Raising a lower bound a few operators at a time: 8 electrons in 6 orbitals of the molecule CC=NC(C)=O with its C1–C2 bond stretched to 2.00 Å

The molecule C₄H₇NO (SMILES CC=NC(C)=O, with its heavy atoms numbered from the left), with its C1–C2 bond stretched from 1.49 to 2.00 Å. Bond lengths in Å: C2–N 1.25. We keep 8 electrons in 6 localized RHF/6-31G orbitals, and freeze the other 38. Filled in the mean field: 1 = sp(N), 2 = π(C2–N), 3 = p(O), 4 = σ(C1–C2). Empty: 5 = σ*(C1–C2), 6 = π*(C2–N).

Let a_p and b_p remove an up and a down electron from orbital p, and E_pq = a_p†a_q + b_p†b_q. Then H = Σ h_pq E_pq + ½ Σ (pq|rs) (E_pq E_rs − δ_qr E_ps) is defined by these rounded integrals, with h_pq = h_qp and (pq|rs) = (qp|rs) = (rs|pq). Any others are set to zero. That can drop small repulsion integrals, apart from their mean field, which we add to h. With that and the rounding, this H is only a model of the active space. Energies are in millihartree.
h11 = −3095, h22 = −2987, h33 = −2427, h44 = −2517, h55 = −2090, h66 = −2640, h12 = −8, h13 = 5, h14 = 147, h15 = 111, h16 = 10, h23 = −13, h24 = −2, h25 = 8, h26 = 240, h34 = 14, h35 = 3, h36 = 7, h45 = 330, h46 = −6, h56 = 3
(11|11) = 688, (11|22) = 482, (11|33) = 227, (11|44) = 245, (11|55) = 267, (11|66) = 453, (22|22) = 510, (22|33) = 210, (22|44) = 323, (22|55) = 329, (22|66) = 503, (33|33) = 746, (33|44) = 157, (33|55) = 157, (33|66) = 198, (44|44) = 544, (44|55) = 518, (44|66) = 375, (55|55) = 536, (55|66) = 379, (66|66) = 539
(12|12) = 34, (14|14) = 6, (15|15) = 27, (16|16) = 29, (24|24) = 12, (25|25) = 9, (26|26) = 155, (45|45) = 153, (46|46) = 23, (56|56) = 19
(11|14) = −17, (11|15) = −87, (11|16) = 7, (11|25) = −2, (11|26) = −148, (11|34) = −2, (11|36) = −2, (11|45) = −54, (22|12) = −2, (22|13) = 2, (22|14) = −23, (22|15) = −31, (22|23) = −2, (22|26) = −59, (22|34) = −2, (22|36) = −6, (22|45) = −89, (33|12) = 7, (33|13) = −6, (33|14) = −2, (33|15) = −14, (33|16) = −6, (33|24) = 3, (33|25) = −2, (33|26) = −33, (33|34) = −3, (33|35) = −11, (33|36) = 18, (33|45) = −13, (33|46) = 3, (44|12) = −2, (44|13) = 2, (44|14) = −5, (44|15) = 46, (44|16) = −2, (44|23) = −3, (44|26) = 84, (44|34) = 2, (44|35) = 6, (44|36) = −6, (44|45) = −28, (55|12) = −2, (55|13) = 3, (55|14) = −2, (55|15) = 43, (55|16) = −2, (55|23) = −3, (55|26) = 72, (55|34) = 2, (55|35) = 6, (55|36) = −6, (55|45) = −3, (66|12) = −3, (66|13) = 2, (66|14) = −25, (66|15) = −19, (66|23) = −4, (66|26) = −5, (66|34) = −2, (66|35) = 2, (66|36) = −8, (66|45) = −113
(12|16) = −29, (12|24) = −3, (12|25) = −2, (12|36) = 2, (12|56) = 6, (13|26) = 2, (14|26) = −4, (14|45) = 27, (15|26) = 44, (15|45) = 8, (16|24) = −2, (16|25) = 6, (16|26) = −5, (16|36) = −2, (16|46) = −6, (23|26) = −3, (23|45) = 2, (24|25) = −9, (24|46) = 16, (24|56) = −13, (25|26) = 2, (25|46) = −13, (25|56) = 11, (26|35) = 3, (26|36) = −4, (26|45) = −37, (34|45) = 3, (36|45) = 3, (46|56) = −19

E₀ is the lowest energy of this finite-basis H for 8 electrons with total spin 0. ⟨H⟩ is linear in the moments γ_pq = ⟨E_pq⟩ and Γ(pq|rs) = ⟨E_pq E_rs⟩ − δ_qr γ_ps, the spin-free one- and two-electron reduced density matrices (RDMs). As H is real, we can take the state to be real, with γ_pq = γ_qp and Γ(pq|rs) = Γ(rs|pq) = Γ(qp|sr). Minimizing ⟨H⟩ over all values of the moments that meet a chosen set of necessary conditions is a semidefinite program, and gives a lower bound (the variational 2-RDM method, or bootstrap).

Our operators are the excitations E_pq, the triplet excitations M_pq = √6 b_p†a_q, the singlet pairs S_pq = b_q a_p + b_p a_q, the triplet pairs T_pq = √6 a_q a_p, the hole pairs S† and T†, and c_p = √2 a_p and c†. The square roots only clear fractions. Averaging a state over all directions of its spin leaves γ and Γ unchanged, so we always do so, for trial states too. Then γ and Γ determine the averages of our operators' products. Normal ordering gives
⟨E_pq†E_rs⟩ = δ_pr γ_qs + Γ(qp|rs)
⟨M_pq†M_rs⟩ = 3δ_pr γ_qs − Γ(qp|rs) − 2Γ(qs|rp)
⟨S_pq†S_rs⟩ = Γ(pr|qs) + Γ(ps|qr)
⟨T_pq†T_rs⟩ = Γ(pr|qs) − Γ(ps|qr)
For holes, add 2δ_pq w_rs + 2δ_rs w_pq − δ_ps w_rq − δ_rq w_ps to each Γ(pq|rs), where w = δ − γ.

The N-representability conditions that we impose are:
- Sum rules, two for the number of electrons and one for the total spin: Σ γ_pp = 8, Σ_r Γ(pq|rr) = 7γ_pq and Σ_r Γ(pr|rq) = −2γ_pq.
- Box bounds: 0 ≤ γ_pp ≤ 2, 0 ≤ Γ(pp|qq) ≤ 4, and any other γ is within ±1 and Γ within ±2.
- ⟨A†A⟩ ≥ 0 for each single operator A above.
- The square O†O has ⟨O†O⟩ ≥ 0 for every real combination O of the operators in a chosen basis, so that their moment matrix ⟨A†B⟩ is positive semidefinite. It has a block for each type of operator, and the constant 1 counts as type E. Complete blocks give the P (S, T), Q (S†, T†) and G (E, M) conditions.

This H is small enough to diagonalize, so we do that first. To make a trial state, we take the main kets of the exact lowest state, and optimize and round their amplitudes. This trial state, which we don't normalize, gives an upper bound. In its kets, pq creates the singlet pair a_p†b_q† + a_q†b_p†, and pp creates a_p†b_p†.
ψ = 200|11 22 33 44⟩ − 38|11 33 44 66⟩ − 33|11 22 33 55⟩ + 7|11 33 55 66⟩ − 6|11 24 33 56⟩ − 6|15 26 33 44⟩ + 5|14 22 33 55⟩ − 5|22 33 44 66⟩ + 4|11 26 33 44⟩ − 3|11 22 33 66⟩ − 3|22 33 44 55⟩ + 2|11 22 33 45⟩ − 2|11 23 44 66⟩ + 2|15 22 33 44⟩ + 2|15 33 44 66⟩ − |11 26 33 55⟩ − |11 33 45 66⟩ − |14 26 33 55⟩ + |26 33 44 55⟩
Its energy is U ≈ −13156.823, and its correlation energy, counted from its first ket, is 65. The orbitals hold 1.99, 1.92, 2.00, 1.94, 0.06 and 0.08 electrons, each rounded separately. By the gap we mean U minus the lower bound, and by a gain or loss a rise or fall of the lower bound. We also solve with complete blocks beforehand, and use that bound and E₀ to judge our progress and decide when to stop.

We start from the 87 operators that come nearest to annihilating ψ, and add 8 by a quick search that, after each solve, takes the candidate with the highest estimated gain per operator. That gives this basis:
Block E: E12, E13, E14, E15, E16, E25, E31, E32, E34, E35, E36, E41, E42, E43, E45, E46, E55, E62, E66
Block M: all but M23, M24, M26, M41, M42, M43, M45, M51, M52, M53, M54, M56, M61, M63, M64 and M65
Block S: all but S12, S13, S23, S33 and S34
Block S†: all but S22†, S25†, S44†, S46†, S55†, S56† and S66†
Block T: all but T12, T13, T14, T23, T24 and T34
Block T†: all but T25†, T46† and T56†
Block c: c5, c6
Block c†: c1†, c3†, c4†
The bound is then −13473.

At each step we look for single operators or small groups that would rule out the current minimizer, and shortlist them, mainly by cheap estimates that use ψ. We try each candidate by solving again, and keep the one that raises the bound most per operator. Those that we show or work through are picked afterwards: the winner, and a sample that favours large gains and violations. Choices are made before rounding, and ties or very near ties are broken arbitrarily. Gains, losses and computed bounds follow from the rounded gaps, so a very small gain or loss shows as zero. Moments, matrix entries, weights and other diagnostics are each rounded from unrounded values, so they can disagree in the last digits, or show as zero when small. Numbers are computed in floating point unless they are called proved. Proved bounds are rounded outwards, and the windows between them come from the printed numbers, as do percentages. By the minimizer we mean the optimal moments, taken near their analytic centre if they aren't unique.

In tables, O combines the new operators, and perhaps some already in the basis, so that its square has a negative average at the minimizer.

Steps 1 to 4, showing only what we keep:
step | gap | add | O | ⟨O†O⟩ | in ψ | gain
1 | 316 | M26 | M22 + M26 | −3.2 | 0.19 | 93
2 | 222.6 | E26 | E15 + E26 + 0.7 E62 | −1.7 | 0.41 | 56.9
3 | 165.7 | S44† | S44† + S45† | −1.8 | 0.12 | 33.7
4 | 132.0 | S55† | S35† − 0.5 S55† | −1.2 | 1.0 | 35.8

The dual solution is a certificate: it writes ⟨H⟩ as the bound plus nonnegative terms, such as weighted squares. A term's slack is its value in ψ, so the slacks add up to the gap and show where the bound, or ψ, falls short. In a tight certificate, an operator's square can therefore have a large weight only if the operator nearly annihilates ψ. A certificate's split into squares isn't unique, so squares that we quote in different places can come from different splits.

Step 5. The gap is 96.2. We try 25 candidates, and show 9.
Slack in each block or other part of the certificate, leaving out any that rounds to zero: box bounds 28, single operators 7, E 22, M 6, S 27, S† 4, T 1, T† 1.
Terms with most slack, taking at most one from each block: the square of E15 − 0.58 E45 + 0.52 E26 + 0.51 E62 + … with weight 81 has 19; the square of S66 − 0.9 S26 + 0.49 S22 + 0.29 S55 + … with weight 23 has 19.
The off-diagonal moments that lower the minimizer's energy most, relative to ψ, are γ45 = −0.07 (0.02 in ψ; coefficient 660 in ⟨H⟩, counting every term with this moment), Γ(15|26) = −0.72 (−0.11 in ψ; coefficient 88 in ⟨H⟩) and Γ(11|15) = 0.32 (0.01 in ψ; coefficient −174 in ⟨H⟩).
add | O | ⟨O†O⟩ | in ψ | gain
E54 | E36 + 0.7 E54 | −2.0 | 0.95 | 22.1
E63 | E45 + 0.7 E63 | −1.8 | 1.0 | 17.8
M24 | M24 − M35 | −7.9 | 0.22 | 4.5
M51 | M26 + 0.5 M22 − 0.2 M51 − 0.2 M62 | −0.14 | 0.24 | 2.9
M52 | M16 − 0.6 M25 − 0.4 M52 | −0.44 | 0.77 | 4.2
M61 | M36 + 0.7 M61 | −5.9 | 2.8 | 17.8
S13 | S66 − 0.8 S13 | −4.9 | 1.4 | 8.0
S22† | S22† + S44† | −6.1 | 0.27 | 19.1
S66† | S13† − 0.6 S66† | −3.5 | 1.4 | 13.1
We keep E54, which moves an electron from σ(C1–C2) to σ*(C1–C2). To see why E45 and E54 go together, note that E45|11 22 33 55⟩ = E54|11 22 33 44⟩. These kets have amplitudes −33 and 200 in ψ, so they cancel in E45 + 0.17 E54. Its square averages to 0.0037 in ψ, against 0.056 for E45 alone.

If a square averages to −v at the minimizer, forcing it up to zero should raise the bound by about kv²/2, where k is its stiffness. A new operator often gains more than that, since it allows other squares too. One extra solve gives the stiffness of every square: 1/k = gᵀ(∇²Φ)⁻¹g, where g is the gradient of that average with respect to the independent moments, and Φ = −μ Σ log det is the interior-point solver's barrier, summed over the blocks and scalar inequalities, at the central path's point with μ = gap/200. These estimates can be a poor guide, so we leave them out at steps where box bounds account for much of the gap.

Step 6. The gap is 74.1. We try 25 candidates, and show 8.
The minimizer has Γ(24|24) = −1.60 (0.01 in ψ; coefficient 12 in ⟨H⟩), γ22 = 1.88, γ44 = 1.88, Γ(22|22) = 1.77 and Γ(44|44) = 1.82. For O = S22† + S44†,
⟨O†O⟩ = [4 − 4γ22 + 2Γ(22|22)] + [4 − 4γ44 + 2Γ(44|44)] + 4Γ(24|24) = 0.02 + 0.12 − 6.40 = −6.26, against 0.27 in ψ.
Adding S22† would give the enlarged matrix the lowest eigenvalue −3.2, whose eigenvector's square has stiffness 0.60, which suggests a gain of 3.1. It gains 19.6.
Other candidates:
add | lowest eigenvector of the enlarged matrix | eigenvalue −v | eigenvector's square in ψ | k | kv²/2 | gain
E56 | 0.7 E56 + 0.5 E46 − 0.4 E42 + 0.3 E12 + … | −0.15 | 0.024 | 60 | 0.7 | 2.2
E61 | 0.8 E36 − 0.6 E61 − 0.1 E16 − 0.08 E45 + … | −1.4 | 0.58 | 51 | 50 | 8.3
E63 | 0.8 E16 − 0.6 E63 + 0.06 E54 − 0.05 E42 + … | −1.2 | 0.59 | 44 | 32 | 6.4
M61 | 0.8 M36 + 0.6 M61 − 0.2 M25 − 0.1 M16 + … | −4.3 | 1.7 | 6.1 | 56 | 18.1
M63 | 0.8 M16 + 0.5 M63 + 0.06 M12 + 0.03 M62 + … | −3.7 | 1.7 | 5.9 | 40 | 7.6
S12 | 0.9 S56 + 0.4 S12 − 0.2 S66 − 0.2 S24 + … | −0.32 | 0.28 | 76 | 3.9 | 6.9
S13 | 0.8 S66 − 0.6 S13 + 0.09 S11 + 0.05 S22 + … | −3.1 | 0.86 | 11 | 53 | 7.9
We keep S22†, which puts a singlet pair into π(C2–N).

Step 7. The gap is 54.5. We try 24 candidates, and show 9.
Terms with most slack: the square of E15 + 0.74 E26 + 0.51 E62 − 0.47 E45 + … with weight 80 has 15; 4.0(2 − Γ(16|36)) has 8; the square of S66 − 0.82 S56 − 0.42 S25 + 0.42 S46 + … with weight 25 has 6.
The minimizer has Γ(26|44) = −0.33 (0.06 in ψ; coefficient 168 in ⟨H⟩) and Γ(24|46) = 0.13 (−0.03 in ψ; coefficient 32 in ⟨H⟩). For A = T24† and B = T46†,
⟨A†A⟩ = 6 − 3γ22 − 3γ44 + Γ(22|44) − Γ(24|42) = 0.01
⟨A†B⟩ = 3γ26 + Γ(24|46) − Γ(26|44) = 0.24, ⟨B†B⟩ = 6 − 3γ44 − 3γ66 + Γ(44|66) − Γ(46|64) = 0.05
So O = A − 0.9B has ⟨O†O⟩ = −0.38, against 0.13 in ψ.
Adding T46† would give eigenvalue −0.26 and stiffness 83, so we expect 2.8. It gains 5.2.
Other candidates:
add | eigenvector | −v | in ψ | k | kv²/2 | gain
E61 | 0.8 E36 − 0.5 E61 − 0.1 E16 − 0.08 E25 + … | −1.3 | 0.58 | 68 | 57 | 8.4
M51 | 0.9 M26 − 0.2 M21 − 0.2 M51 − 0.2 M62 + … | −0.19 | 0.30 | 63 | 1.1 | 2.8
M52 | 0.9 M16 − 0.3 M52 − 0.2 M46 − 0.2 M15 + … | −0.27 | 0.42 | 61 | 2.2 | 3.2
M61 | 0.8 M36 + 0.6 M61 − 0.2 M25 − 0.1 M16 + … | −4.2 | 1.7 | 8.1 | 71 | 14.2
M63 | 0.8 M16 + 0.5 M63 + 0.05 M12 + 0.04 M62 + … | −3.7 | 1.7 | 7.8 | 53 | 7.4
S13 | 0.8 S66 − 0.6 S13 + 0.08 S22 + 0.06 S11 + … | −3.1 | 0.81 | 16 | 77 | 8.0
S66† | 0.8 S13† − 0.5 S66† − 0.1 S22† − 0.1 S11† + … | −2.7 | 1.0 | 18 | 66 | 17.9
T25† | 0.7 T25† + 0.4 T16† + 0.4 T24† − 0.2 T45† + … | −0.22 | 0.091 | 10 | 0.2 | 5.1
We keep S66†, which puts a singlet pair into π*(C2–N). Note that S22†|11 33 44 66⟩ = S66†|11 22 33 44⟩. These kets have amplitudes −38 and 200 in ψ, so they cancel in S22† + 0.19 S66†. Its square averages to 0.0014 in ψ, against 0.14 for S22† alone. The new certificate has S66† in the square of S22† + 0.93 S11† − 0.73 S26† + 0.25 S66† + …, with weight 27.

Step 8. The gap is 36.6. We try 26 candidates, and show 10.
(a) The minimizer has Γ(15|26) = −0.62 (−0.11 in ψ; coefficient 88 in ⟨H⟩), γ11 = 1.85, γ66 = 0.13, Γ(15|51) = 0.04 and Γ(26|62) = −0.05. For O = E26 + 0.3 E51,
⟨O†O⟩ = [γ66 + Γ(26|62)] + 0.09[γ11 + Γ(15|51)] + 0.6Γ(15|26) = 0.080 + 0.170 − 0.372 = −0.122, against 0.19 in ψ.
Adding E51 would give eigenvalue −0.17 and stiffness 670, so we expect 10. It gains 14.3.
(b) The minimizer has Γ(25|46) = 0.46 (0.06 in ψ; coefficient −26 in ⟨H⟩) and Γ(22|66) = 0.11 (0.01 in ψ). For A = M26, B = M54 and C = M62,
⟨A†A⟩ = 3γ66 − 2Γ(22|66) − Γ(26|62) = 0.23
⟨A†B⟩ = −2Γ(25|46) − Γ(26|45) = −0.94, ⟨B†B⟩ = 3γ44 − 2Γ(44|55) − Γ(45|54) = 5.43
⟨A†C⟩ = −3Γ(26|26) = 1.04, ⟨B†C⟩ = −2Γ(24|56) − Γ(26|54) = −0.13, ⟨C†C⟩ = 3γ22 − 2Γ(22|66) − Γ(26|62) = 5.60
So O = A + 0.2B − 0.2C has ⟨O†O⟩ = −0.11, against 0.18 in ψ.
Adding M54 would give eigenvalue −0.16 and stiffness 85, so we expect 1.1. It gains 5.8.
(c) The minimizer has Γ(15|26) = −0.62 (−0.11 in ψ; coefficient 88 in ⟨H⟩) and Γ(11|22) = 3.64 (3.84 in ψ). For A = S12† and B = S56†,
⟨A†A⟩ = 2 − γ11 − γ22 + Γ(11|22) + Γ(12|21) = 0.07
⟨A†B⟩ = Γ(15|26) + Γ(16|25) = −0.73, ⟨B†B⟩ = 2 − γ55 − γ66 + Γ(55|66) + Γ(56|65) = 1.82
So O = A + 0.4B has ⟨O†O⟩ = −0.22, against 0.26 in ψ.
Adding S56† would give eigenvalue −0.32 and stiffness 42, so we expect 2.2. It gains 9.4.
Gains from other candidates: E56 → 2.0; M41 → 0.2; M42 → 0.8; M45 → 3.3; S12 → 5.6; S46† → 4.7; T46† → 3.7.
We keep E51, which moves an electron from sp(N) to σ*(C1–C2). The new certificate has E51 in the square of E26 + 0.21 E62 + 0.14 E51 + 0.13 E15 + …, with weight 167, and its cross terms with E51 supply 48 of the coefficient 88 of Γ(15|26) in ⟨H⟩.

Step 9. The gap is 22.28. We try 29 candidates, and show 9.
Terms with most slack: the square of S56 + 0.63 S25 − 0.36 S46 + 0.33 S16 + … with weight 51 has 5; the square of E26 + 0.22 E62 + 0.19 E15 − 0.14 E45 + … with weight 169 has 3.5.
(a) The minimizer has Γ(16|25) = −0.28 (0.06 in ψ; coefficient 12 in ⟨H⟩) and Γ(25|46) = 0.40 (0.06 in ψ; coefficient −26 in ⟨H⟩). For A = S56, B = S12 and C = S24,
⟨A†A⟩ = Γ(55|66) + Γ(56|65) = 0.13
⟨A†B⟩ = Γ(15|26) + Γ(16|25) = −0.56, ⟨B†B⟩ = Γ(11|22) + Γ(12|21) = 1.88
⟨A†C⟩ = Γ(25|46) + Γ(26|45) = 0.48, ⟨B†C⟩ = Γ(12|24) + Γ(14|22) = −0.02, ⟨C†C⟩ = Γ(22|44) + Γ(24|42) = 1.84
So O = A + 0.3B − 0.2C has ⟨O†O⟩ = −0.15, against 0.18 in ψ.
Adding S12 would give eigenvalue −0.17 and stiffness 280, so we expect 4.0. It gains 4.77.
(b) The minimizer has Γ(16|25) = −0.28 (0.06 in ψ; coefficient 12 in ⟨H⟩) and Γ(25|46) = 0.40 (0.06 in ψ; coefficient −26 in ⟨H⟩). For A = S12†, B = S24† and C = S56†,
⟨A†A⟩ = 2 − γ11 − γ22 + Γ(11|22) + Γ(12|21) = 0.04
⟨A†B⟩ = −γ14 + Γ(12|24) + Γ(14|22) = 0.00, ⟨B†B⟩ = 2 − γ22 − γ44 + Γ(22|44) + Γ(24|42) = 0.03
⟨A†C⟩ = Γ(15|26) + Γ(16|25) = −0.56, ⟨B†C⟩ = Γ(25|46) + Γ(26|45) = 0.48, ⟨C†C⟩ = 2 − γ55 − γ66 + Γ(55|66) + Γ(56|65) = 1.88
So O = A − 0.9B + 0.5C has ⟨O†O⟩ = −0.46, against 0.32 in ψ.
Adding S56† would give eigenvalue −0.24 and stiffness 36, so we expect 1.0. It gains 6.25.
(c) The minimizer has Γ(12|65) = −0.116 (−0.01 in ψ; coefficient 12 in ⟨H⟩), γ22 = 1.896, γ66 = 0.15, Γ(12|21) = −1.834 and Γ(56|65) = −0.04. For O = E12 + 0.8 E56,
⟨O†O⟩ = [γ22 + Γ(12|21)] + 0.64[γ66 + Γ(56|65)] + 1.6Γ(12|65) = 0.062 + 0.070 − 0.186 = −0.054, against 0.040 in ψ.
Adding E56 would give eigenvalue −0.070 and stiffness 320, so we expect 0.78. It gains 1.85.
Gains from other candidates: E21 → 0.21; E44 → 0.46; E61 → 0.48; M24 → 0.27; M45 and M54 → 4.55; M51 and M54 → 5.51.
We keep S56†, which puts a singlet pair into σ*(C1–C2) and π*(C2–N).

Step 10. The gap is 16.03. We try 29 candidates, and show 12.
Slack by part: single operators 0.3, E 5.9, M 1.1, S 3.4, S† 3.7, T† 1.6.
Terms with most slack: the square of E26 + 0.37 E15 + 0.25 E62 − 0.23 E45 + … with weight 117 has 3.1; the square of S24† − 0.55 S12† − 0.23 S56† + 0.19 S16† + … with weight 44 has 2.1; the square of S56 + S25 − 0.67 S46 − 0.16 S24 + … with weight 19 has 1.6.
(a) The minimizer has Γ(25|46) = 0.28 (0.06 in ψ; coefficient −26 in ⟨H⟩) and Γ(22|66) = 0.05 (0.01 in ψ). For A = M26, B = M62 and C = M54,
⟨A†A⟩ = 3γ66 − 2Γ(22|66) − Γ(26|62) = 0.267
⟨A†B⟩ = −3Γ(26|26) = 1.103, ⟨B†B⟩ = 3γ22 − 2Γ(22|66) − Γ(26|62) = 5.62
⟨A†C⟩ = −2Γ(25|46) − Γ(26|45) = −0.64, ⟨B†C⟩ = −2Γ(24|56) − Γ(26|54) = −0.05, ⟨C†C⟩ = 3γ44 − 2Γ(44|55) − Γ(45|54) = 5.72
So O = A − 0.2B + 0.1C has ⟨O†O⟩ = −0.018, against 0.034 in ψ.
Adding M54 would give eigenvalue −0.066 and stiffness 120, so we expect 0.26. It gains 2.04.
(b) The minimizer has Γ(11|26) = 0.20 (0.06 in ψ; coefficient −296 in ⟨H⟩). For A = E26, B = E11, C = E44 and D = E62,
⟨A†A⟩ = γ66 + Γ(26|62) = 0.1081
⟨A†B⟩ = Γ(11|26) = 0.2039, ⟨B†B⟩ = γ11 + Γ(11|11) = 3.904
⟨A†C⟩ = Γ(26|44) = 0.1455, ⟨B†C⟩ = Γ(11|44) = 3.812, ⟨C†C⟩ = γ44 + Γ(44|44) = 3.842
⟨A†D⟩ = Γ(26|26) = −0.368, ⟨B†D⟩ = Γ(11|26) = 0.204, ⟨C†D⟩ = Γ(26|44) = 0.146, ⟨D†D⟩ = γ22 + Γ(26|62) = 1.89
So O = A − 0.5B + 0.47C + 0.2D has ⟨O†O⟩ = −0.011, against 0.034 in ψ.
Adding E11 and E44 would give eigenvalue −0.051 and stiffness 770, so we expect 1.0. They gain 5.67, and separately they gain 1.73 and 1.02.
Gains from other candidates: E11 → 1.73; E11, E22 and E44 → 6.26; E22 and E44 → 5.30; M42 → 0.59; M45 and M54 → 2.27; S12 → 0.41; S25† → 0.06; S46† → 1.98; T25† and T46† → 2.12; T56† → 0.44.
We keep E11 and E44. Note that E44|11 22 33 44⟩ = E11|11 22 33 44⟩. So this ket of ψ is annihilated by E44 − E11. Its square averages to 0.12 in ψ, against 3.9 for E44 alone. The new certificate has E11 in the square of E26 + 0.48 E15 − 0.44 E11 + 0.41 E44 + 0.25 E62 + …, with weight 173, and its cross terms with E11 supply −189 of the coefficient −296 of Γ(11|26) in ⟨H⟩.

Step 11. The gap is 10.36. We try 28 candidates, and show 8.
Terms with most slack: the square of S24† − 0.63 S12† − 0.3 S16† − 0.21 S56† + … with weight 43 has 1.5; the square of E26 − 0.6 E14 − 0.6 E45 − 0.55 E11 + … with weight 66 has 1.4.
Off the diagonal, the energy is lowered most by γ45 = 0.009 (0.017 in ψ; coefficient 660 in ⟨H⟩), Γ(25|46) = 0.25 (0.06 in ψ; coefficient −26 in ⟨H⟩) and Γ(15|26) = −0.16 (−0.11 in ψ; coefficient 88 in ⟨H⟩).
add | eigenvector | −v | in ψ | k | kv²/2 | gain
E22 | 0.5 E44 + 0.5 E26 − 0.4 E22 + 0.3 E55 + … | −0.0058 | 0.0056 | 11000 | 0.19 | 0.59
E56 | 0.7 E42 − 0.6 E56 − 0.4 E12 + 0.2 E16 + … | −0.019 | 0.019 | 1200 | 0.22 | 0.39
M42 | 0.7 M42 − 0.6 M12 − 0.2 M22 − 0.2 M21 + … | −0.026 | 0.056 | 510 | 0.17 | 0.36
M45, M54 | 0.7 M26 − 0.7 M45 − 0.2 M62 + 0.2 M54 + … | −0.21 | 0.033 | 73 | 1.6 | 1.86
M54 | 0.9 M26 − 0.3 M15 − 0.2 M62 + 0.1 M54 + … | −0.052 | 0.032 | 250 | 0.34 | 1.40
M56 | 0.7 M12 + 0.4 M56 + 0.3 M66 − 0.2 M11 + … | −0.012 | 0.028 | 610 | 0.04 | 0.13
M65 | 0.6 M65 + 0.6 M34 − 0.3 M16 + 0.2 M66 + … | −0.015 | 0.070 | 170 | 0.02 | 0.04
T56† | 0.9 T12† − 0.2 T34† + 0.2 T14† + 0.05 T56† + … | −0.011 | 0.0029 | 3200 | 0.19 | 0.29
We keep M54, which moves an electron from σ(C1–C2) to σ*(C1–C2) and flips its spin.

Step 12. The gap is 8.96. We try 27 candidates, and show 9.
(a) The minimizer has Γ(55|66) = 0.09 (0.01 in ψ) and Γ(22|44) = 3.77 (3.74 in ψ). For A = E22, B = E44, C = E55 and D = E66,
⟨A†A⟩ = γ22 + Γ(22|22) = 3.8085
⟨A†B⟩ = Γ(22|44) = 3.7719, ⟨B†B⟩ = γ44 + Γ(44|44) = 3.8653
⟨A†C⟩ = Γ(22|55) = 0.0662, ⟨B†C⟩ = Γ(44|55) = 0.0118, ⟨C†C⟩ = γ55 + Γ(55|55) = 0.1320
⟨A†D⟩ = Γ(22|66) = 0.0207, ⟨B†D⟩ = Γ(44|66) = 0.1047, ⟨C†D⟩ = Γ(55|66) = 0.0921, ⟨D†D⟩ = γ66 + Γ(66|66) = 0.189
So O = A − B − C + 0.9D has ⟨O†O⟩ = −0.011, against 0.013 in ψ.
Adding E22 would give eigenvalue −0.0091 and stiffness 6800, so we expect 0.28. It gains 0.93.
(b) The minimizer has Γ(24|56) = 0.073 (0.04 in ψ; coefficient −26 in ⟨H⟩), Γ(56|65) = −0.041 (0.00 in ψ; coefficient 19 in ⟨H⟩), γ22 = 1.911, γ66 = 0.097 and Γ(24|42) = −1.876. For O = E42 − 0.9 E56,
⟨O†O⟩ = [γ22 + Γ(24|42)] + 0.81[γ66 + Γ(56|65)] − 1.8Γ(24|56) = 0.035 + 0.045 − 0.131 = −0.051, against 0.055 in ψ.
Adding E56 would give eigenvalue −0.034 and stiffness 1000, so we expect 0.58. It gains 0.70.
Gains from other candidates: the constant → 0.89; E64 → 0.05; M41 → 0.42; M42 → 0.20; M45 → 0.46; S46† → 0.41; T25† and T46† → 1.14.
We keep E22, which counts the electrons in π(C2–N). The sum E22 + E66 counts the electrons in π(C2–N) and π*(C2–N) together, and that number fluctuates much less than its parts: its variance is 0.0033 in ψ, against 0.14 for E22 alone. The new certificate has E22 in the square of E26 + 0.65 E44 + 0.61 E55 − 0.34 E22 − 0.25 E66 + 0.21 E62 + …, with weight 108, and its cross terms with E22 supply −88 of the coefficient −118 of Γ(22|26) in ⟨H⟩.

Step 13. The gap is 8.03. We try 27 candidates, and show 11.
Slack by part: E 2.2, M 1.2, S 1.7, S† 1.8, T† 1.1.
(a) The minimizer has Γ(15|42) = −0.036 (0.00 in ψ; coefficient 0 in ⟨H⟩), Γ(24|56) = 0.060 (0.038 in ψ; coefficient −26 in ⟨H⟩), Γ(56|65) = −0.039 (0.00 in ψ; coefficient 19 in ⟨H⟩), γ44 = 1.938, γ55 = 0.067, Γ(15|51) = −0.05, Γ(15|56) = −0.001 and Γ(24|42) = −1.884. For O = E24 − E65 + 0.7 E15,
⟨O†O⟩ = [γ44 + Γ(24|42)] + [γ55 + Γ(56|65)] + 0.49[γ55 + Γ(15|51)] − 2Γ(24|56) + 1.4Γ(15|42) − 1.4Γ(15|56) = 0.054 + 0.028 + 0.008 − 0.120 − 0.050 + 0.001 = −0.079, against 0.070 in ψ.
Adding E24 and E65 would give eigenvalue −0.044 and stiffness 87, so we expect 0.08. They gain 0.66, and separately they gain 0.12 and 0.01.
(b) The minimizer has Γ(25|46) = 0.17 (0.06 in ψ; coefficient −26 in ⟨H⟩). For A = M45, B = M54 and C = M62,
⟨A†A⟩ = 3γ55 − 2Γ(44|55) − Γ(45|54) = 0.183
⟨A†B⟩ = −3Γ(45|45) = 0.981, ⟨B†B⟩ = 3γ44 − 2Γ(44|55) − Γ(45|54) = 5.80
⟨A†C⟩ = −2Γ(25|46) − Γ(26|45) = −0.43, ⟨B†C⟩ = −2Γ(24|56) − Γ(26|54) = −0.09, ⟨C†C⟩ = 3γ22 − 2Γ(22|66) − Γ(26|62) = 5.70
So O = A − 0.17B + 0.07C has ⟨O†O⟩ = −0.013, against 0.015 in ψ.
Adding M45 would give eigenvalue −0.072 and stiffness 91, so we expect 0.24. It gains 0.35.
(c) The minimizer has γ22 = 1.913 and γ66 = 0.095. For O = E42 − 0.8 E56,
⟨O†O⟩ = [γ22 + Γ(24|42)] + 0.64[γ66 + Γ(56|65)] − 1.6Γ(24|56) = 0.029 + 0.036 − 0.096 = −0.031, against 0.049 in ψ.
Adding E56 would give eigenvalue −0.027 and stiffness 1500, so we expect 0.55. It gains 0.67.
Gains from other candidates: E21 → 0.04; M41 → 0.40; M56 → 0.09; S25† → 0.19; S46† → 0.49; T25† → 0.18; T25† and T46† → 1.14; T56† → 0.15.
We keep E56, which moves an electron from π*(C2–N) to σ*(C1–C2). The new certificate has E56 in the square of E42 − 0.89 E12 − 0.85 E56 + 0.42 E46 + …, with weight 16, and its cross terms with E56 supply −11 of the coefficient −38 of Γ(46|65) in ⟨H⟩.

Step 14. The gap is 7.36. We try 24 candidates, and show 10.
Terms with most slack: the square of E26 + 0.85 E15 − 0.52 E45 + 0.48 E44 + … with weight 110 has 0.9; the square of M26 + 0.28 M14 − 0.26 M44 − 0.19 M62 + … with weight 40 has 0.8.
Off the diagonal, the energy is lowered most by Γ(15|26) = −0.17 (−0.11 in ψ; coefficient 88 in ⟨H⟩), Γ(25|46) = 0.18 (0.06 in ψ; coefficient −26 in ⟨H⟩) and Γ(11|15) = 0.029 (0.013 in ψ; coefficient −174 in ⟨H⟩).
add | eigenvector | −v | in ψ | k | kv²/2 | gain
E21 | 0.8 E35 − 0.4 E45 + 0.3 E21 − 0.2 E12 + … | −0.0067 | 0.0062 | 130 | <0.01 | 0.04
E24 | 0.6 E15 + 0.5 E24 − 0.4 E35 − 0.3 E42 + … | −0.022 | 0.021 | 94 | 0.02 | 0.25
E64 | 0.5 E25 + 0.5 E16 − 0.3 E46 − 0.09 E64 + … | −0.0077 | 0.014 | 3500 | 0.10 | 0.19
M24 | 0.7 M14 − 0.4 M22 + 0.3 M66 + 0.3 M24 + … | −0.0081 | 0.027 | 540 | 0.02 | 0.06
M45 | 0.7 M45 − 0.6 M26 + 0.2 M62 − 0.2 M54 + … | −0.12 | 0.016 | 110 | 0.79 | 0.91
M65 | 0.6 M34 − 0.4 M16 + 0.4 M65 + 0.3 M66 + … | −0.011 | 0.034 | 280 | 0.02 | 0.04
S25† | 0.5 S16† − 0.5 S25† − 0.4 S14† − 0.4 S24† + … | −0.020 | 0.015 | 130 | 0.03 | 0.40
S46† | 0.6 S46† − 0.5 S16† − 0.4 S35† − 0.3 S12† + … | −0.014 | 0.014 | 1100 | 0.11 | 0.35
T25† | 0.4 T34† + 0.4 T15† + 0.4 T25† + 0.4 T16† + … | −0.027 | 0.025 | 60 | 0.02 | 0.13
T56† | 0.9 T12† − 0.2 T34† + 0.2 T15† + 0.05 T56† + … | −0.011 | 0.0032 | 3600 | 0.22 | 0.36
We keep M45, which moves an electron from σ*(C1–C2) to σ(C1–C2) and flips its spin. Note that M45|11 22 33 55⟩ = −M54|11 22 33 44⟩. These kets have amplitudes −33 and 200 in ψ, so they cancel in M45 − 0.17 M54. Its square averages to 0.010 in ψ, against 0.17 for M45 alone. The new certificate has M45 in the square of M45 − 0.78 M55 − 0.54 M11 − 0.18 M54 + …, with weight 25, and its cross terms with M45 supply 27 of the coefficient 153 of Γ(45|45) in ⟨H⟩.

Step 15. The gap is 6.45. We try 29 candidates, and show 9.
(a) The minimizer has Γ(11|22) = 3.812 (3.835 in ψ) and Γ(12|21) = −1.901 (−1.918 in ψ; coefficient 34 in ⟨H⟩). For A = T12† and B = T56†,
⟨A†A⟩ = 6 − 3γ11 − 3γ22 + Γ(11|22) − Γ(12|21) = 0.002
⟨A†B⟩ = Γ(15|26) − Γ(16|25) = −0.25, ⟨B†B⟩ = 6 − 3γ55 − 3γ66 + Γ(55|66) − Γ(56|65) = 5.58
So O = A + 0.04B has ⟨O†O⟩ = −0.0091, against 0.0015 in ψ.
Adding T56† would give eigenvalue −0.011 and stiffness 5000, so we expect 0.30. It gains 0.50.
(b) The minimizer has γ66 = 0.092 (0.079 in ψ) and Γ(16|61) = −0.083 (−0.076 in ψ; coefficient 29 in ⟨H⟩). For A = S16† and B = S46†,
⟨A†A⟩ = 2 − γ11 − γ66 + Γ(11|66) + Γ(16|61) = 0.0050
⟨A†B⟩ = −γ14 + Γ(14|66) + Γ(16|64) = 0.0164, ⟨B†B⟩ = 2 − γ44 − γ66 + Γ(44|66) + Γ(46|64) = 0.038
So O = A − 0.4B has ⟨O†O⟩ = −0.0020, against 0.0039 in ψ.
Adding S46† would give eigenvalue −0.0058 and stiffness 1100, so we expect 0.02. It gains 0.21.
(c) The minimizer has Γ(16|64) = 0.006 (0.002 in ψ; coefficient −12 in ⟨H⟩) and Γ(14|14) = 0.011 (0.005 in ψ; coefficient 6 in ⟨H⟩). For A = M14, B = M44, C = M66 and D = M41,
⟨A†A⟩ = 3γ44 − 2Γ(11|44) − Γ(14|41) = 0.0163
⟨A†B⟩ = −3Γ(14|44) = −0.0040, ⟨B†B⟩ = 3γ44 − 3Γ(44|44) = 0.009
⟨A†C⟩ = −Γ(14|66) − 2Γ(16|64) = −0.0151, ⟨B†C⟩ = −Γ(44|66) − 2Γ(46|64) = 0.008, ⟨C†C⟩ = 3γ66 − 3Γ(66|66) = 0.023
⟨A†D⟩ = −3Γ(14|14) = −0.032, ⟨B†D⟩ = 3γ14 − 3Γ(14|44) = −0.027, ⟨C†D⟩ = −Γ(14|66) − 2Γ(16|64) = −0.015, ⟨D†D⟩ = 3γ11 − 2Γ(11|44) − Γ(14|41) = 0.161
So O = A + 0.6B + 0.5C + 0.3D has ⟨O†O⟩ = −0.0087, against 0.016 in ψ.
Adding M41 would give eigenvalue −0.011 and stiffness 3500, so we expect 0.21. It gains 0.48.
Gains from other candidates: E52 → 0.03; E64 → 0.43; M24, M42 and M56 → 0.30; M42 → 0.01; M51 → 0.42; T25† and T46† → 0.47.
We keep T56†, which puts a triplet pair into σ*(C1–C2) and π*(C2–N). Note that T12†|15 26 33 44⟩ = T56†|11 22 33 44⟩. These kets have amplitudes −6 and 200 in ψ, so they cancel in T12† + 0.03 T56†. Its square averages to 0.00094 in ψ, against 0.0059 for T12† alone. The new certificate has T56† in the square of T12† − 0.6 T34† + 0.32 T13† + 0.04 T56† + …, with weight 63, and its cross terms with T56† supply 2.9 of the coefficient 6 of Γ(36|45) in ⟨H⟩.

Step 16. The gap is 5.95. We try 27 candidates.
Slack by part: E 2.5, M 1.0, S 0.3, S† 1.4, T† 0.8.
As a check, we then solve for each operator not yet in block E, with these gains: the constant → 0.01; E21 → 0.14; E23 → 0.01; E24 → 0.32; E33 → 0.01; E52 → 0.03; E53 → 0.02; E61 → 0.10; E63 → 0.06; E64 → 0.28; E65 → 0.07.
And for each not yet in block M: M23 → 0.02; M24 → 0.05; M41 → 0.46; M42 → 0.02; M43 → 0.00; M51 → 0.42; M52 → 0.02; M53 → 0.00; M56 → 0.05; M61 → 0.05; M63 → 0.02; M64 → 0.02; M65 → 0.01.
And for each not yet in block S: S12 → 0.02; S13 → 0.00; S23 → 0.01; S33 → 0.00; S34 → 0.00.
And for each not yet in block S†: S25† → 0.27; S46† → 0.22.
And for each not yet in block T†: T25† → 0.17; T46† → 0.07.
The best of these is also the best of our candidates. We keep M41, which moves an electron from sp(N) to σ(C1–C2) and flips its spin.

Step 17. The gap is 5.49. We try 28 candidates, and show 14.
Terms with most slack: the square of E12 − 0.81 E42 + 0.77 E56 + 0.39 E31 + … with weight 39 has 0.9; the square of M14 + 0.63 M66 − 0.55 M32 − 0.3 M22 + … with weight 27 has 0.7.
(a) The minimizer has γ66 = 0.091 (0.079 in ψ). For A = T16†, B = T25† and C = T46†,
⟨A†A⟩ = 6 − 3γ11 − 3γ66 + Γ(11|66) − Γ(16|61) = 0.009
⟨A†B⟩ = Γ(12|65) − Γ(15|62) = −0.045, ⟨B†B⟩ = 6 − 3γ22 − 3γ55 + Γ(22|55) − Γ(25|52) = 0.21
⟨A†C⟩ = −3γ14 + Γ(14|66) − Γ(16|64) = 0.019, ⟨B†C⟩ = Γ(24|56) − Γ(26|54) = 0.078, ⟨C†C⟩ = 6 − 3γ44 − 3γ66 + Γ(44|66) − Γ(46|64) = 0.14
So O = A + 0.3B − 0.3C has ⟨O†O⟩ = −0.012, against 0.0036 in ψ.
Adding T25† and T46† would give eigenvalue −0.018 and stiffness 430, so we expect 0.07. They gain 0.60, and separately they gain 0.09 and 0.08.
(b) The minimizer has Γ(24|56) = 0.059 (0.038 in ψ; coefficient −26 in ⟨H⟩) and Γ(24|24) = 0.020 (0.005 in ψ; coefficient 12 in ⟨H⟩). For A = E42, B = E65, C = E24 and D = E56,
⟨A†A⟩ = γ22 + Γ(24|42) = 0.058
⟨A†B⟩ = Γ(24|65) = 0.002, ⟨B†B⟩ = γ55 + Γ(56|65) = 0.053
⟨A†C⟩ = Γ(24|24) = 0.020, ⟨B†C⟩ = Γ(24|56) = 0.059, ⟨C†C⟩ = γ44 + Γ(24|42) = 0.080
⟨A†D⟩ = Γ(24|56) = 0.059, ⟨B†D⟩ = Γ(56|56) = 0.016, ⟨C†D⟩ = Γ(24|65) = 0.002, ⟨D†D⟩ = γ66 + Γ(56|65) = 0.077
So O = A + B − 0.9C − 0.8D has ⟨O†O⟩ = −0.030, against 0.095 in ψ.
Adding E24 and E65 would give eigenvalue −0.015 and stiffness 1200, so we expect 0.14. They gain 0.51, and separately they gain 0.27 and 0.05.
Gains from other candidates: E21 → 0.10; E24 → 0.27; E64 → 0.21; M24 → 0.10; M24, M42 and M51 → 0.42; M51 → 0.29; M61 → 0.05; M64 → 0.03; S25† → 0.27; S46† → 0.17; T25† → 0.09; T46† → 0.08.
We keep T25† and T46†.

Step 18. The gap is 4.89. We try 29 candidates, and show 8.
Off the diagonal, the energy is lowered most by Γ(15|26) = −0.142 (−0.110 in ψ; coefficient 88 in ⟨H⟩), Γ(45|66) = 0.013 (0.003 in ψ; coefficient −226 in ⟨H⟩), Γ(11|15) = 0.023 (0.013 in ψ; coefficient −174 in ⟨H⟩) and Γ(26|45) = 0.076 (0.057 in ψ; coefficient −74 in ⟨H⟩).
add | eigenvector | −v | in ψ | k | kv²/2 | gain
E24, E65 | 0.5 E42 + 0.5 E65 − 0.5 E56 − 0.4 E24 + … | −0.016 | 0.022 | 2200 | 0.28 | 0.46
E64 | 0.6 E16 − 0.6 E46 + 0.5 E25 − 0.07 E64 + … | −0.0074 | 0.0058 | 8200 | 0.22 | 0.26
M24 | 0.6 M35 − 0.5 M14 − 0.3 M34 − 0.1 M24 + … | −0.0016 | 0.0078 | 2800 | <0.01 | 0.01
M24, M52, M61 | 0.7 M16 + 0.3 M12 − 0.3 M26 + 0.3 M25 + … | −0.010 | 0.012 | 1000 | 0.05 | 0.12
M51 | 0.8 M45 + 0.5 M15 − 0.1 M54 − 0.04 M51 + … | −0.0074 | 0.0040 | 12000 | 0.33 | 0.40
M61 | 0.6 M26 − 0.4 M16 − 0.3 M44 + 0.03 M61 + … | −0.0029 | 0.011 | 3500 | 0.01 | 0.03
S25† | 0.7 S16† − 0.5 S24† − 0.3 S25† + 0.3 S14† + … | −0.0062 | 0.0049 | 640 | 0.01 | 0.22
S46† | 0.5 S24† − 0.5 S16† + 0.4 S11† + 0.3 S46† + … | −0.0036 | 0.0056 | 3600 | 0.02 | 0.11
We keep M51, which moves an electron from sp(N) to σ*(C1–C2) and flips its spin.

Step 19. The gap is 4.49. We try 29 candidates, and show 8.
add | eigenvector | −v | in ψ | k | kv²/2 | gain
E24, E65 | 0.5 E42 + 0.5 E65 − 0.5 E56 − 0.5 E24 + … | −0.018 | 0.023 | 2000 | 0.32 | 0.50
E64 | 0.6 E46 − 0.5 E16 − 0.5 E25 + 0.07 E64 + … | −0.0069 | 0.0053 | 9500 | 0.23 | 0.24
E65 | 0.5 E56 − 0.5 E42 + 0.3 E12 − 0.2 E65 + … | −0.0029 | 0.014 | 9700 | 0.04 | 0.12
M42 | 0.6 M12 + 0.3 M14 + 0.3 M34 − 0.1 M42 + … | −0.0010 | 0.0079 | 5400 | <0.01 | 0.01
M52, M61, M64 | 0.6 M16 + 0.5 M25 − 0.4 M46 + 0.2 M12 + … | −0.017 | 0.018 | 590 | 0.09 | 0.20
M64 | 0.5 M34 − 0.5 M35 − 0.4 M44 + 0.022 M64 + … | −0.00093 | 0.0045 | 6700 | <0.01 | 0.01
S12 | 0.7 S66 − 0.5 S45 − 0.4 S56 − 0.04 S12 + … | −0.0019 | 0.0076 | 4000 | 0.01 | 0.02
S46† | 0.6 S16† − 0.5 S24† + 0.3 S14† − 0.3 S46† + … | −0.0037 | 0.0041 | 6800 | 0.05 | 0.12
We keep E24 and E65. The new certificate has E24 in the square of E12 + 0.94 E31 − 0.71 E42 + 0.48 E24 − 0.45 E65 + …, with weight 26, and its cross terms with E24 supply −11 of the coefficient −26 of Γ(24|56) in ⟨H⟩.

Step 20. The gap is 3.99. We try 29 candidates, and show 7.
Slack by part: E 1.66, M 0.68, S 0.16, S† 0.77, T† 0.72.
Terms with most slack: the square of E12 + 0.94 E31 − 0.7 E42 + 0.64 E56 + … with weight 27 has 0.7; the square of T26† + 0.17 T15† + 0.17 T36† − 0.16 T45† + … with weight 88 has 0.43; the square of S11† + 0.76 S44† − 0.54 S12† − 0.42 S14† + … with weight 45 has 0.38.
add | eigenvector | −v | in ψ | k | kv²/2 | gain
E61 | 0.7 E16 − 0.5 E26 − 0.4 E46 + 0.04 E61 + … | −0.0021 | 0.0026 | 21000 | 0.05 | 0.15
E63 | 0.7 E45 − 0.6 E26 − 0.2 E15 + 0.017 E63 + … | −0.00052 | 0.0016 | 210000 | 0.03 | 0.08
E64 | 0.6 E25 − 0.6 E46 + 0.5 E16 − 0.06 E64 + … | −0.0067 | 0.0048 | 14000 | 0.31 | 0.35
M42 | 0.6 M14 + 0.4 M12 + 0.4 M66 − 0.09 M42 + … | −0.00057 | 0.010 | 7000 | <0.01 | 0.01
M52, M61 | 0.7 M16 − 0.4 M26 + 0.3 M45 + 0.2 M35 + … | −0.0039 | 0.0072 | 2400 | 0.02 | 0.05
M61 | 0.7 M26 + 0.3 M15 − 0.3 M16 + 0.03 M61 + … | −0.0017 | 0.0079 | 7000 | 0.01 | 0.03
S25† | 0.7 S16† − 0.6 S24† − 0.3 S25† − 0.2 S34† + … | −0.0040 | 0.0035 | 280 | <0.01 | 0.13
We keep E64, which moves an electron from σ(C1–C2) to π*(C2–N).

With 23 operators added, the bound is −13160.46 and the gap is 3.64. We stop here, because little is left to gain in this way.

To judge what completing one block would gain, we can add up kv²/2 over the negative eigenvectors that it would have at the last minimizer:
block | lowest eigenvalue | Σ kv²/2 | gain
E | −0.0026 | 0.04 | 0.32
M | −0.0059 | 0.03 | 0.14
S | −0.0016 | 0.01 | 0.02
S† | −0.0037 | <0.01 | 0.13
T | 0.012 | 0 | 0.00
Completing every block, which gives all of P, Q and G, would leave a gap of 3.17. Adding the T1 and T2 conditions as well, ⟨O†O + OO†⟩ ≥ 0 for every cubic O, would leave 0.507.

To see which of the first 18 choices still matter, we take each out of the final basis in turn:
operators | gain when added | loss if removed now
M26 | 93 | 1.25
E26 | 56.9 | 22.00
S44† | 33.7 | 1.60
S55† | 35.8 | 0.98
E54 | 22.1 | 9.43
S22† | 19.6 | 2.19
S66† | 17.9 | 12.47
E51 | 14.3 | 2.91
S56† | 6.25 | 0.42
E11, E44 | 5.67 | 4.35
M54 | 1.40 | 2.14
E22 | 0.93 | 1.32
E56 | 0.67 | 0.63
M45 | 0.91 | 1.55
T56† | 0.50 | 0.66
M41 | 0.46 | 0.03
T25†, T46† | 0.60 | 0.72
M51 | 0.40 | 0.40

A cheaper search takes the candidate with the highest score per operator at each step, without trying the others. Let −v be the lowest eigenvalue that the candidate's block would have at the minimizer, and s the average in ψ of that eigenvector's square. To offset the factors √6, we divide the violations in blocks M, T and T† by 3 before comparing them. From the same start, each score picks up to 13 operators, and stops sooner if it finds no candidate that fits. These are its picks, and the gap after each:
By the violation v: S13 → 306; E54 → 275.2; S22† → 176.1; S44† → 145.9; S66† → 99.6; S55† → 78.7; S56† → 66.6; S46† → 50.1; E26 → 23.46; E51 → 14.48; E56 → 13.35; S25† → 13.12; E22 → 11.58.
By the relative violation v/(v + s): S25† → 299.3; M26 → 211.5; E24 → 195.1; S44† → 171.3; S46† → 150.0; S22† → 129.5; T46† → 123.9; E26 → 91.5; S13 → 82.1; S66† → 69.7; S55† → 44.4; S56† → 34.8; E54 → 19.82.
By their product v²/(v + s): S13 → 306; S25† → 289.7; E24 → 273.6; S22† → 183.8; S56† → 169.0; E54 → 142.9; S44† → 128.2; S66† → 85.4; S55† → 61.9; S46† → 44.5; E26 → 22.30; E51 → 13.98; E56 → 12.91.
The search above left 8.03 after 13 operators.

The sum-of-squares certificate for the conditions that we chose, rounded to rational numbers and verified in exact arithmetic, proves E₀ ≥ −13160.47. These are some of its main squares:
weight | operator | slack
221 | E26 + 0.36 E15 + 0.34 E44 + 0.31 E55 + … | 0.44
121 | E45 + 0.36 E55 − 0.33 E66 + 0.29 E44 + … | 0.22
82 | T16† + 0.26 T25† − 0.24 T46† + 0.12 T36† + … | 0.12
70 | M45 + 0.32 M15 − 0.2 M55 − 0.17 M54 + … | 0.20
27 | M26 + 0.71 M15 + 0.29 M11 − 0.24 M31 + … | 0.09
11 | S55 + 0.75 S66 + 0.5 S26 − 0.45 S45 + … | 0.11
The sum E44 + E55 counts the electrons in σ(C1–C2) and σ*(C1–C2) together, and that number fluctuates much less than its parts: its variance is 0.0068 in ψ, against 0.11 for E44 alone.

With the trial state, we have proved −13160.47 ≤ E₀ ≤ −13156.82, a window of 3.65, or 5.6% of ψ's correlation energy. Our earlier diagonalization gave E₀ ≈ −13157.30, so the lower bound is off by 3.17 and the upper by 0.48.